Proving Temple's hypothesis for ¹Σ⁺, ³Σ⁺ and ³Π in BeH₂⁴⁺ (line with spacings R and 5R/4, R = 1.25 bohr)

Two electrons move in the continuum around fixed nuclei: H(1), Be and H(2) lie on a line in that order, with spacings R and 5R/4, where R = 1.25. In atomic units Ĥ = h₁ + h₂ + 1/r₁₂, with h = −∇²/2 − 1/r_H(1) − 4/r_Be − 1/r_H(2). Energies omit the nuclear repulsion, 4/1.25 + 4/1.5625 + 1/2.8125 ≈ 6.116. The point group is C∞v, of whose rotations about the z axis only multiples of 45° are used to sort the states. In each of the sectors ¹Σ⁺ (totally symmetric), ³Σ⁺ and ³Π (transforming like x), the levels are E₀ ≤ E₁ ≤ …, with each multiplet counted once. How much repulsion must a bound on E₁ keep for Temple's inequality to bound E₀?

Bounds are rounded outwards (lower ones and ρ down, upper ones up). Gaps and widths come from the printed numbers, and the gaps are rounded up.

For a normalized ψ of K symmetrized correlated Gaussians, λ = ⟨Ĥ⟩ is an upper bound and r = (Ĥ − λ)ψ is the residual. If λ < ρ ≤ E₁, then (Ĥ − E₀)(Ĥ − ρ) ≥ 0, which gives Temple's E₀ ≥ λ − ‖r‖²/(ρ − λ). Even with half its kinetic energy, h is certified to stay above −18.5. So with T the electrons' kinetic energy and any s > 0, Ĥ + c ≥ (T + s)/2 for c = 37 + s/2. Dividing the product by Ĥ + c discounts the residual's short wavelengths, and gives the weighted bound E₀ ≥ λ − μ(ρ + c)/(ρ − λ) for a certified μ ≥ 2⟨r|(T + s)⁻¹|r⟩. Both norms are rounded up far enough to cover the rounding of λ.

The states of h below −0.91 are counted by the eigenvalues above 1 of its Birman–Schwinger kernel. Expanding that in 1950 Sturmians, with a bound on the rest, shows that eigenvalue number 31 is at most 0.936, so there are only 30: 10×σ + 6×π + 3×δ + φ. Gaussian orbitals |i⟩ approximate those, and 7×σ + 3×π + δ more, marked °, allow for correlation. Bounds on their residuals prove h ≥ Σ eᵢ|i⟩⟨i| − 0.91(1 − P), where P projects on all 45. These are the main ones used below, with their radius about the centre of charge, their mean inverse distance from each kind of centre (which shows where they sit) and their e:

orbital | √⟨r²⟩ | ⟨1/r_H(1)⟩ | ⟨1/r_Be⟩ | ⟨1/r_H(2)⟩ | e
1σ | 0.437 | 0.80 | 4.00 | 0.64 | −9.444
2σ | 1.28 | 1.25 | 1.04 | 0.66 | −3.745
3σ | 1.47 | 0.67 | 1.05 | 0.95 | −3.402
1π | 1.24 | 0.67 | 1.08 | 0.56 | −3.210
4σ | 1.9 | 0.65 | 0.69 | 0.84 | −2.200
2π | 2.1 | 0.56 | 0.58 | 0.56 | −1.892
5σ | 2.4 | 0.61 | 0.65 | 0.53 | −1.837
6σ | 2.9 | 0.46 | 0.56 | 0.40 | −1.653
3π | 2.7 | 0.43 | 0.56 | 0.39 | −1.637
4π | 3.1 | 0.40 | 0.38 | 0.41 | −1.166
5π | 4.0 | 0.33 | 0.34 | 0.32 | −1.072
9σ | 4.3 | 0.33 | 0.36 | 0.31 | −1.046
10σ | 4.9 | 0.29 | 0.33 | 0.25 | −0.974
14σ° | 2.6 | 1.55 | 0.78 | 0.44 | −0.217
8π° | 1.9 | 0.71 | 1.11 | 0.58 | −0.108
9π° | 1.0 | 0.80 | 2.45 | 0.64 | 1.478
16σ° | 0.97 | 1.00 | 2.63 | 0.70 | 3.681
17σ° | 0.78 | 0.85 | 6.42 | 0.64 | 6.129

Without repulsion a configuration has its bare energy, the sum of its e. A state with an electron outside P is only known to lie above −9.444 − 0.91 = −10.354, a ceiling on every bound from these orbitals. Bazley's projection restores part of the repulsion: by Cauchy–Schwarz, 1/r₁₂ is at least the operator that is (Q r₁₂ Q)⁻¹ on a set Q of configurations and 0 elsewhere, so that replacement lowers every level. A bound is set either by an eigenvalue of the matrix inside Q or by something left outside. Q starts from the lowest two configurations. Each later step adds the lowest one outside if that holds the bound down, and otherwise the one that gains most at that step. The first few give a certificate: with their bare energies D on a diagonal and a rounded matrix M ≥ Q r₁₂ Q, completing squares in D + M⁻¹ − x leaves as many negative ones as there are eigenvalues below x. That is done with the exact M⁻¹ and shown rounded, without terms under 0.0005, and rounding M and x can leave it a little below the table's row for the same configurations. The conclusions use each table's last row, and not these short certificates. Each table also shows how far below λ the two bounds on E₀ fall with that ρ, rounded up.

¹Σ⁺ has 17·18/2 (σ⊗σ) + 9·10/2 (π⊗π) + 4·5/2 (δ⊗δ) + 1·2/2 (φ⊗φ) = 209 configurations. With K = 128 (16 s), λ = −16.5402714, ‖r‖² = 1.30, s = 10, c = 42 and μ = 3.44×10⁻⁶.

added to Q | its bare energy | ρ set by | ρ | ρ − λ | Temple gap | weighted gap
nothing |  | 1σ 2σ | −13.189 | 3.3512714 | 0.388 | 0.0000296
(1σ)² | −9.444 − 9.444 = −18.888 | 1σ 2σ | −13.189 | 3.3512714 | 0.388 | 0.0000296
1σ 2σ | −9.444 − 3.745 = −13.189 | 1σ 3σ | −12.846 | 3.6942714 | 0.352 | 0.0000272
1σ 3σ | −9.444 − 3.402 = −12.846 | Q's matrix | −12.352 | 4.1882714 | 0.311 | 0.0000244
1σ 5σ | −9.444 − 1.837 = −11.281 | Q's matrix | −12.317 | 4.2232714 | 0.308 | 0.0000242
1σ 16σ° | −9.444 + 3.681 = −5.763 | Q's matrix | −12.309 | 4.2312714 | 0.308 | 0.0000242
1σ 9σ | −9.444 − 1.046 = −10.490 | Q's matrix | −12.300 | 4.2402714 | 0.307 | 0.0000241
all 209 |  | Q's matrix | −12.231 | 4.3092714 | 0.302 | 0.0000238

Dropping the repulsion already gives ρ > λ. For the first three, with x = −12.352:

rows of M | rows of M⁻¹, to four decimals | diagonal of D + M⁻¹ − x
0.548  −0.041  −0.160 | 1.8913  0.0640  0.2114 | −4.6447
−0.041  1.198  0.004 | 0.0640  0.8369  0.0048 | −0.0001
−0.160  0.004  1.430 | 0.2114  0.0048  0.7229 | 0.2289

The quadratic form is about −4.645(v₁ − 0.014v₂ − 0.046v₃)² + 0.239(v₃ + 0.032v₂)² + 0.0005v₂². Outside Q nothing is below 1σ 4σ at −11.644, so E₁ ≥ −12.352.

³Σ⁺ has 17·16/2 (σ⊗σ) + 9·8/2 (π⊗π) + 4·3/2 (δ⊗δ) = 178 configurations. With K = 256 (50 s), λ = −12.30254, ‖r‖² = 0.976, s = 10, c = 42 and μ = 9.07×10⁻⁶.

added to Q | its bare energy | ρ set by | ρ | ρ − λ | Temple gap | weighted gap
nothing |  | 1σ 3σ | −12.846 | −0.54346 | no bound | no bound
1σ 2σ | −9.444 − 3.745 = −13.189 | Q's matrix | −12.402 | −0.09946 | no bound | no bound
1σ 3σ | −9.444 − 3.402 = −12.846 | Q's matrix | −12.159 | 0.14354 | 6.80 | 0.00189
1σ 6σ | −9.444 − 1.653 = −11.097 | Q's matrix | −12.142 | 0.16054 | 6.08 | 0.00169
1σ 10σ | −9.444 − 0.974 = −10.418 | Q's matrix | −12.137 | 0.16554 | 5.90 | 0.00164
1σ 14σ° | −9.444 − 0.217 = −9.661 | Q's matrix | −12.129 | 0.17354 | 5.63 | 0.00157
1σ 17σ° | −9.444 + 6.129 = −3.315 | Q's matrix | −12.123 | 0.17954 | 5.44 | 0.00151
all 178 |  | Q's matrix | −12.091 | 0.21154 | 4.62 | 0.00129

In this order it takes two configurations to lift ρ above λ. For the first three, with x = −12.143:

rows of M | rows of M⁻¹, to four decimals | diagonal of D + M⁻¹ − x
1.272  −0.002  −0.084 | 0.7878  0.0074  0.0250 | −0.2582
−0.002  1.456  −0.366 | 0.0074  0.7106  0.0947 | 0.0076
−0.084  −0.366  2.753 | 0.0250  0.0947  0.3766 | 1.4226

The quadratic form is about 1.423(v₃ + 0.018v₁ + 0.067v₂)² − 0.259(v₁ − 0.022v₂)² + 0.0015v₂². Outside Q nothing is below 1σ 4σ at −11.644, so E₁ ≥ −12.143, against the table's −12.142.

³Π has 17·9 (σ⊗π) + 9·4 (π⊗δ) + 4·1 (δ⊗φ) = 193 configurations. With K = 256 (68 s), λ = −11.745767, ‖r‖² = 1.38, s = 10, c = 42 and μ = 1.18×10⁻⁵. This ψ also reaches ³Φ, which Bazley's bound puts above −10.354.

added to Q | its bare energy | ρ set by | ρ | ρ − λ | Temple gap | weighted gap
nothing |  | 1σ 2π | −11.336 | 0.409767 | 3.37 | 0.000884
1σ 1π | −9.444 − 3.210 = −12.654 | 1σ 2π | −11.336 | 0.409767 | 3.37 | 0.000884
1σ 2π | −9.444 − 1.892 = −11.336 | 1σ 3π | −11.081 | 0.664767 | 2.08 | 0.000549
1σ 3π | −9.444 − 1.637 = −11.081 | Q's matrix | −10.835 | 0.910767 | 1.52 | 0.000404
1σ 5π | −9.444 − 1.072 = −10.516 | Q's matrix | −10.822 | 0.923767 | 1.50 | 0.000399
1σ 8π° | −9.444 − 0.108 = −9.552 | Q's matrix | −10.808 | 0.937767 | 1.48 | 0.000393
2σ 9π° | −3.745 + 1.478 = −2.267 | Q's matrix | −10.807 | 0.938767 | 1.48 | 0.000393
all 193 |  | Q's matrix | −10.800 | 0.945767 | 1.46 | 0.000390

Dropping the repulsion already gives ρ > λ. For the first three, with x = −10.835:

rows of M | rows of M⁻¹, to four decimals | diagonal of D + M⁻¹ − x
1.242  −0.023  −0.370 | 0.8416  0.0074  0.1219 | −0.9774
−0.023  1.994  0.038 | 0.0074  0.5017  −0.0064 | 0.0007
−0.370  0.038  2.553 | 0.1219  −0.0064  0.4095 | 0.1635

The quadratic form is about −0.977(v₁ − 0.008v₂ − 0.125v₃)² + 0.179(v₃ − 0.031v₂)² + 0.0006v₂². Outside Q nothing is below 1σ 4π at −10.610, so E₁ ≥ −10.835.

Below, E₀ is enclosed by λ and the smallest gap. Separate Ritz calculations bound E₁ from above. The width of E₀'s enclosure is given relative to the ionization energy (the ion's ground energy, from a separate trial function, less this level's upper bound: −9.441 + 16.540 = 7.099 for ¹Σ⁺, −9.441 + 12.302 = 2.861 for ³Σ⁺, −9.441 + 11.745 = 2.304 for ³Π).

sector | leading configurations of E₀ → E₁ (uncertified) | E₀ | width | E₁ | E₁ − E₀
¹Σ⁺ | (1σ)² (98%) → 1σ 2σ (94%) | [−16.5402952, −16.5402714] | 0.00034% | [−12.231, −12.208] | [4.309, 4.333]
³Σ⁺ | 1σ 2σ (98%) → 1σ 3σ (98%) | [−12.30383, −12.30254] | 0.045% | [−12.091, −12.081] | [0.211, 0.223]
³Π | 1σ 1π (96%) → 1σ 2π (95%) | [−11.746157, −11.745767] | 0.017% | [−10.8, −10.786] | [0.945, 0.961]

The second Ritz value of ψ's Gaussians, −12.128 in ¹Σ⁺ and −10.782 in ³Π, is above E₁ and would be a false ρ. The lowest triplet is ³Σ⁺, as the same methods give ³Π ≥ −11.746157, ³Δ ≥ −10.658 and at least −10.354 in every other sector.